CH₃⁸⁺ as a puckered square: a two-sided bound from Temple's inequality, with the next level bounded by Sturmians

An electron moves around these fixed nuclei, with positions (x, y, z) in bohr:
  1: charge 6 at (0.004, 0, 0.001)
  2: charge 1 at (−0.23, 0.234, −0.151)
  3: charge 1 at (−0.23, −0.234, −0.151)
  4: charge 1 at (−0.464, 0, 0.001)
E is the ground-state energy. In atomic units, without the constant repulsion between the nuclei, H = −∇²/2 + V, where V is the sum over the nuclei of −(charge)/(distance from the nucleus). Write Δ for ∇².
A variational calculation with many Gaussians gives E ≈ −25.636 (computed). It guides the search, but the proof does not rely on it. The task is to bound E from both sides, without a basis set. Proved bounds are rounded outwards at each step, and the window comes from the printed bounds.

Let E₁ be the next level among states that are even in y, as the lowest one is. On these states (H − E)(H − E₁) ≥ 0, as no level lies between. For a trial state with mean ⟨H⟩ < E₁ and variance σ² = ⟨H²⟩ − ⟨H⟩², that gives
  ⟨H⟩ − σ²/(E₁ − ⟨H⟩) ≤ E ≤ ⟨H⟩ (Temple's inequality).
E₁ may be replaced by a proved lower bound that is still above ⟨H⟩, but not by a variational estimate, which is too high. So first bound E₁ from below.

Let T = (k² − ∇²)/2. By the Birman–Schwinger principle, H has as many levels below −k²/2 as −kT⁻¹V has eigenvalues above k. For one nucleus of charge Z, that operator's eigenvalues are Z/n, and its eigenfunctions are the Sturmians of shell n, which are hydrogen-like orbitals that all have the exponent k. Keep the shells n ≤ N on each nucleus, and raise its other eigenvalues to Z/(N + 1). In the inner product ⟨f|T|g⟩, that gives
  −kT⁻¹V ≤ C + F,
where the number C is the sum of Z/(N + 1) over the nuclei, and F is the sum of Z(1/n − 1/(N + 1)) times the projection on each shell that is kept. F has finite rank, so its eigenvalues are those of a small matrix of the Sturmians' overlaps. These are polynomials times exponentials, such as (1 + kR) exp(−kR) for two 1s Sturmians a distance R apart. If C plus F's second largest eigenvalue on these states is at most k, then E₁ ≥ −k²/2. Each step tries one more shell on each group of nuclei, up to N = 3, and keeps the best if it gains enough. Here are the smallest such k, rounded up, as shells are added, where N is listed for the groups of nuclei {1}, {2, 3} and {4}:
  N | size of the matrix | C | k | F's two largest eigenvalues | −k²/2, rounded down
  1, 1, 1 | 3 | 4.500 | 5.12 | 3.303, 0.616 | −13.2
  2, 1, 1 | 6 | 3.500 | 4.99 | 4.318, 1.487 | −12.5
  1, 2, 1 | 7 | 4.167 | 4.97 | 3.572, 0.799 | −12.4 (kept)
  1, 1, 2 | 6 | 4.333 | 5.07 | 3.407, 0.728 | −12.9
  2, 2, 1 | 10 | 3.167 | 4.82 | 4.598, 1.653 | −11.7 (kept)
  1, 3, 1 | 16 | 4.000 | 4.94 | 3.720, 0.934 | −12.3
  1, 2, 2 | 10 | 4.000 | 4.91 | 3.690, 0.910 | −12.1
One more step, not shown, raises the bound by less than 5% of its distance from the computed E, so it is not kept. At k = 4.82, the condition was verified in interval arithmetic, which proves E₁ ≥ −11.7.

Terms that are alike share a coefficient, and are written as sums:
  Σ is over all the nuclei
  Σ_A is over nucleus 1
  Σ_B is over nuclei 2 and 3
  Σ_C is over nucleus 4
  Σ_K is over the pairs (1, 2) and (1, 3), 0.36 apart
  Σ_L is over the pairs (2, 4) and (3, 4), 0.36 apart
  Σ_M is over the pair (1, 4), 0.47 apart
  Σ_N is over the pair (2, 3), 0.47 apart
Inside a sum, a is the electron's distance from the first nucleus and b from the second. So |∇a| = 1 and Δa = 2/a, and c = ∇a·∇b is the cosine of the angle between the directions to the two nuclei. Also r² = x² + y² + z².

Now take ψ = P, with P a combination of Slater-like functions, so that Hψ = VP − ΔP/2. The variance is the mean square of Hψ/ψ − ⟨H⟩, the deviation of the local energy. The tables of regions show where that is large, but do not steer the search. Each round scans a fixed list of functions, with exponents and constants sized from the variational calculation, skipping any that are nearly combinations of those in use. Of the candidates that do not raise ⟨H⟩ too far, it keeps the one that gives the least σ². The others shown are sampled afterwards, favouring a low σ² or ⟨H⟩ but leaving out near-ties with the one kept. These rounds are only computed, and the last state is then treated rigorously.

Using the computed E, draw an exponent at random near 0.9√(−2E), and round it. Start with equal orbitals on all the nuclei, P = Σ(exp(−6.5a)).
Then ⟨H⟩ ≈ −18.6 and σ² ≈ 460. Temple's correction is about 460/6.9 ≈ 67.

Round 1. The variance comes from these regions:
  region | probability | share of σ² | mean deviation there
  within 0.1 of nucleus 1 | 3% | 4% | −25
  within 0.1 of nucleus 2 or 3 | 6% | 52% | 43
  within 0.1 of nucleus 4 | 3% | 28% | 46
  in between | 70% | 15% | −3
  over 0.3 from every nucleus | 18% | 1% | −5
Some of the candidates have these Laplacians:
  f = Σ_M(exp(−6.5a)/(0.5 + b)), Δf = Σ_M((−13/(a(0.5 + b)) + 42.25/(0.5 + b) − 2/(b(0.5 + b)²) + 13c/(0.5 + b)² + 2/(0.5 + b)³) exp(−6.5a)).
  f = Σ_L(a exp(−6.5b)), Δf = Σ_L((2/a − 13a/b + 42.25a − 13c) exp(−6.5b)).
  f = Σ_M(exp(−5.2a − 1.3b)), Δf = Σ_M((−10.4/a − 2.6/b + 1.69(17 + 8c)) exp(−5.2a − 1.3b)).
With the coefficients that minimize σ² for each of the 90 candidates, the results include:
  function | its coefficient | ⟨H⟩ | σ²
  z² exp(−6.5√(0.05 + r²))/(0.05 + r²) | 5.2 | −19.09 | 412
  Σ_M(exp(−6.5a)/(0.5 + b)) | 28 | −25.37 | 20.1
  Σ_L(a exp(−6.5b)) | no gain (meaning under about 1%)
  Σ_M(exp(−5.2a − 1.3b)) | 75 | −25.17 | 23.9
Keep Σ_M(exp(−6.5a)/(0.5 + b)). Rounded, P = Σ(exp(−6.5a)) + 30 Σ_M(exp(−6.5a)/(0.5 + b)).
Then ⟨H⟩ ≈ −25.4 and σ² ≈ 20. Temple's correction is about 20/14 ≈ 1.4.

Round 2. The variance comes from these regions:
  region | probability | share of σ² | mean deviation there
  within 0.1 of nucleus 1 | 14% | 45% | 5
  within 0.1 of nucleus 2 or 3 | 1% | 1% | −1.4
  within 0.1 of nucleus 4 | under 0.5% | 15% | 20
  in between | 72% | 34% | −0.6
  over 0.3 from every nucleus | 13% | 5% | −2.6
Some of the candidates have these Laplacians:
  f = x exp(−10√(0.1 + r²)), Δf = (100r²x/(0.1 + r²) + 10r²x/((0.1 + r²)√(0.1 + r²)) − 50x/√(0.1 + r²)) exp(−10√(0.1 + r²)).
  f = Σ_M(exp(−6.5a − 3.25b)), Δf = Σ_M((−13/a − 6.5/b + 10.5625(5 + 4c)) exp(−6.5a − 3.25b)).
  f = Σ_A(exp(−6.5a)/(0.2 + a)), Δf = Σ_A((−13/(a(0.2 + a)) + 42.25/(0.2 + a) − 2/(a(0.2 + a)²) + 13/(0.2 + a)² + 2/(0.2 + a)³) exp(−6.5a)).
  f = exp(−6.5√(0.05 + r²)), Δf = (42.25r²/(0.05 + r²) + 6.5r²/((0.05 + r²)√(0.05 + r²)) − 19.5/√(0.05 + r²)) exp(−6.5√(0.05 + r²)).
  f = exp(−6.5√(0.1 + r²)), Δf = (42.25r²/(0.1 + r²) + 6.5r²/((0.1 + r²)√(0.1 + r²)) − 19.5/√(0.1 + r²)) exp(−6.5√(0.1 + r²)).
With the coefficients that minimize σ² for each of the 89 candidates, the results include:
  function | its coefficient | ⟨H⟩ | σ²
  x exp(−10√(0.1 + r²)) | 160 | −25.45 | 18.1
  Σ_M(exp(−6.5a − 3.25b)) | −42 | −25.54 | 10.5
  Σ_A(exp(−6.5a)/(0.2 + a)) | −0.83 | −25.39 | 14.2
  exp(−6.5√(0.05 + r²)) | 16 | −25.53 | 7.13
  exp(−6.5√(0.1 + r²)) | 29 | −25.54 | 6.58
Keep exp(−6.5√(0.1 + r²)). Rounded, P = Σ(exp(−6.5a)) + 40 Σ_M(exp(−6.5a)/(0.5 + b)) + 30 exp(−6.5√(0.1 + r²)).
Then ⟨H⟩ ≈ −25.54 and σ² ≈ 6.6. Temple's correction is about 6.6/14 ≈ 0.47.

Round 3. The variance comes from these regions:
  region | probability | share of σ² | mean deviation there
  within 0.1 of nucleus 1 | 12% | 21% | −1.2
  within 0.1 of nucleus 2 or 3 | 1% | 4% | −4.2
  within 0.1 of nucleus 4 | under 0.5% | 19% | 14
  in between | 70% | 55% | 0.2
  over 0.3 from every nucleus | 17% | 1% | 0.2
Some of the candidates have these Laplacians:
  f = Σ_M(exp(−6.5a)/(0.2 + b)), Δf = Σ_M((−13/(a(0.2 + b)) + 42.25/(0.2 + b) − 2/(b(0.2 + b)²) + 13c/(0.2 + b)² + 2/(0.2 + b)³) exp(−6.5a)).
  f = Σ_M((a − b)² exp(−3.25a − 3.25b)), Δf = Σ_M((4(a − b)/a − 6.5(a − b)²/a − 4(a − b)/b − 6.5(a − b)²/b + 4(1 − c) + 21.125(1 + c)(a − b)²) exp(−3.25a − 3.25b)).
  f = Σ_L((a² − b²) exp(−10a)), Δf = Σ_L((−60a + 20b²/a + 100a² − 100b² + 40bc) exp(−10a)).
With the coefficients that minimize σ² for each of the 88 candidates, the results include:
  function | its coefficient | ⟨H⟩ | σ²
  Σ_M(exp(−6.5a)/(0.2 + b)) | −13 | −25.609 | 1.91
  Σ_M((a − b)² exp(−3.25a − 3.25b)) | −12 | −25.536 | 6.23
  Σ_M(exp(−6.5a − 3.25b)) | −48 | −25.598 | 1.52
  Σ_L((a² − b²) exp(−10a)) | −8.1 | −25.551 | 6.22
Keep Σ_M(exp(−6.5a − 3.25b)). Rounded, P = Σ(exp(−6.5a)) + 47 Σ_M(exp(−6.5a)/(0.5 + b)) + 20 exp(−6.5√(0.1 + r²)) − 48 Σ_M(exp(−6.5a − 3.25b)).
Then ⟨H⟩ ≈ −25.60 and σ² ≈ 1.6. Temple's correction is about 1.6/14 ≈ 0.11.

Round 4. The variance comes from these regions:
  region | probability | share of σ² | mean deviation there
  within 0.1 of nucleus 1 | 12% | 10% | 0.3
  within 0.1 of nucleus 2 or 3 | 1% | 9% | −3.1
  within 0.1 of nucleus 4 | under 0.5% | 16% | 5
  in between | 69% | 56% | −0.2
  over 0.3 from every nucleus | 18% | 9% | 0.8
Some of the candidates have these Laplacians:
  f = Σ_L(exp(−3.25a − 3.25b)/(a + b)), Δf = Σ_L((−6.5/(a(a + b)) − 6.5/(b(a + b)) + 21.125(1 + c)/(a + b) − 2/(a(a + b)²) − 2/(b(a + b)²) + 13(1 + c)/(a + b)² + 4(1 + c)/(a + b)³) exp(−3.25a − 3.25b)).
  f = Σ_K(exp(−3.25a − 3.25b)), Δf = Σ_K((−6.5/a − 6.5/b + 21.125(1 + c)) exp(−3.25a − 3.25b)).
  f = Σ_L(exp(−5.2a − 1.3b)), Δf = Σ_L((−10.4/a − 2.6/b + 1.69(17 + 8c)) exp(−5.2a − 1.3b)).
  f = Σ_N(exp(−5a − 5b)), Δf = Σ_N((−10/a − 10/b + 50 + 50c) exp(−5a − 5b)).
  f = Σ_C(a exp(−20a)), Δf = Σ_C((2/a − 80 + 400a) exp(−20a)).
  f = Σ_B(a³ exp(−6.5a)), Δf = Σ_B((12a − 52a² + 42.25a³) exp(−6.5a)).
With the coefficients that minimize σ² for each of the 87 candidates, the results include:
  function | its coefficient | ⟨H⟩ | σ²
  Σ_L(exp(−3.25a − 3.25b)/(a + b)) | no gain
  Σ_K(exp(−3.25a − 3.25b)) | 11 | −25.627 | 0.503
  Σ_L(exp(−5.2a − 1.3b)) | 10 | −25.614 | 0.969
  Σ_N(exp(−5a − 5b)) | 15 | −25.614 | 0.875
  Σ_C(a exp(−20a)) | 2.8 | −25.598 | 1.49
  Σ_B(a³ exp(−6.5a)) | −6.7 | −25.599 | 1.45
Keep Σ_K(exp(−3.25a − 3.25b)). Rounded, P = Σ(exp(−6.5a)) + 106 Σ_M(exp(−6.5a)/(0.5 + b)) + 27 exp(−6.5√(0.1 + r²)) − 110 Σ_M(exp(−6.5a − 3.25b)) + 11 Σ_K(exp(−3.25a − 3.25b)).
Then ⟨H⟩ ≈ −25.627 and σ² ≈ 0.51. Temple's correction is about 0.51/14 ≈ 0.036.

Round 5. The variance comes from these regions:
  region | probability | share of σ² | mean deviation there
  within 0.1 of nucleus 1 | 12% | 27% | −0.1
  within 0.1 of nucleus 2 or 3 | 1% | 7% | 0.6
  within 0.1 of nucleus 4 | under 0.5% | 4% | −2.8
  in between | 70% | 54% | −0.1
  over 0.3 from every nucleus | 17% | 8% | 0.4
Some of the candidates have these Laplacians:
  f = Σ_L(exp(−6.5a − 3.25b)), Δf = Σ_L((−13/a − 6.5/b + 10.5625(5 + 4c)) exp(−6.5a − 3.25b)).
  f = Σ_K(exp(−6.5a − 3.25b)), Δf = Σ_K((−13/a − 6.5/b + 10.5625(5 + 4c)) exp(−6.5a − 3.25b)).
  f = Σ_M((a² − b²) exp(−10a)), Δf = Σ_M((−60a + 20b²/a + 100a² − 100b² + 40bc) exp(−10a)).
  f = Σ_M(exp(−5a − 5b)), Δf = Σ_M((−10/a − 10/b + 50 + 50c) exp(−5a − 5b)).
With the coefficients that minimize σ² for each of the 85 candidates, the results include:
  function | its coefficient | ⟨H⟩ | σ²
  Σ_L(exp(−6.5a − 3.25b)) | 1.5 | −25.6268 | 0.494
  Σ_K(exp(−6.5a − 3.25b)) | −6.8 | −25.6272 | 0.471
  Σ_M((a² − b²) exp(−10a)) | −30 | −25.6291 | 0.313
  Σ_M(exp(−5a − 5b)) | −160 | −25.6318 | 0.209
Keep Σ_M(exp(−5a − 5b)). Rounded, P = Σ(exp(−6.5a)) − 500 Σ_M(exp(−6.5a)/(0.5 + b)) − 50 exp(−6.5√(0.1 + r²)) + 730 Σ_M(exp(−6.5a − 3.25b)) − 70 Σ_K(exp(−3.25a − 3.25b)) − 160 Σ_M(exp(−5a − 5b)).
Then ⟨H⟩ ≈ −25.632 and σ² ≈ 0.21. Temple's correction is about 0.21/14 ≈ 0.015.
One more round finds a smaller σ², but it is below the search's preset floor on σ², so that state is not kept, and the search stops.

For the last state kept, integration with interval arithmetic on boxes, with separate bounds at the nuclei and far away, gives −25.6330 ≤ ⟨H⟩ ≤ −25.6304 and σ² ≤ 0.216. Temple's correction is at most 0.216/13.9 ≤ 0.0156, which proves −25.6486 ≤ E ≤ −25.6304, a window of 0.018.